Three proposed lower bounds for In⁴⁰⁺

In atomic units and in the continuum, nine electrons around a fixed charge 49 have H = Σ (pᵢ²/2 − 49/rᵢ) + Σ 1/rᵢⱼ, with 36 pairs. E is the lowest energy.
Test these claims.
(a) The shells hold 2, 7. Each electron is screened by those in lower shells and by half of the others in its own, so E ≥ −2·48.5²/2 − 7·44²/8.
(b) 1/rᵢⱼ ≥ 1/(rᵢ + rⱼ) ≥ (1/rᵢ + 1/rⱼ)/4 reduces the nuclear charge by 8/4, and filling shells gives E ≥ −47²·(2 + 7/4)/2.
(c) The shells up to n hold about 2n³/3 electrons and each full one binds by 49², so E ≥ −49²·13.5^(1/3).

Final and intermediate bounds are rounded outwards (lower ones down, upper ones up) unless marked otherwise. Gaps come from the printed bounds.

1. A trial state. For this bound, take the filling 1s² 2p⁶ 2s¹, which needn't be the atom's own. Average over determinants and drop exchange. By Newton's theorem each pair repels by at most ⟨1/r⟩ of its later member, so each subshell sees a point charge Z* and can be hydrogenic. Within a nodeless one there is a further factor 1 − C(4n, 2n)/16ⁿ, at most 5/8 for 1s and 0.73 for 2p. Some combination of hydrogenic 1s and 2s is orthogonal to the 1s already chosen, and serves as 2s with energy at most −Z*²/8.
1s²: Z* = 49 − 5/16 = 48.6875, energy −2·48.6875²/2 ≤ −2370.4
2p⁶: Z* = 49 − 2 − 2.5·0.73 = 45.175, energy −6·45.175²/8 ≤ −1530.5
2s¹: Z* = 49 − 8 = 41, energy −41²/8 ≤ −210.1
The sum gives E ≤ −4111.

2. A bound that holds. Without repulsion the levels −2401/(2n²) fill as 2, 7, so E ≥ −(2401/2)·(2 + 7/4) = −36015/8 ≥ −4501.9.

3. The claims.
(a) comes to −4046.3 (rounded down), and is false: the trial state lies at least 64.7 below it. Newton's theorem makes that the most screening, not the least, so the number is an upper bound.
(b) comes to about −4141.9, which the bounds here don't decide, though a numerical estimate of E, −4163.6 (uncertified), is below it. The argument fails. The second inequality is reversed: at the radii 1/49 and 4/49 its sides are 9.80 and 15.3.
(c) comes to −5717.1 (rounded down), and is sound. The shells up to n hold n(n + 1)(2n + 1)/3, which is more, so the estimate errs on the safe side: exact filling gives −(2401/2)·(2 + 7/4) ≥ −4501.9.

Result: −4501.9 ≤ E ≤ −4111. Relative to the trial state's total binding, 4111, the gaps are 9.5% (no repulsion) and 39.1% (claim (c)).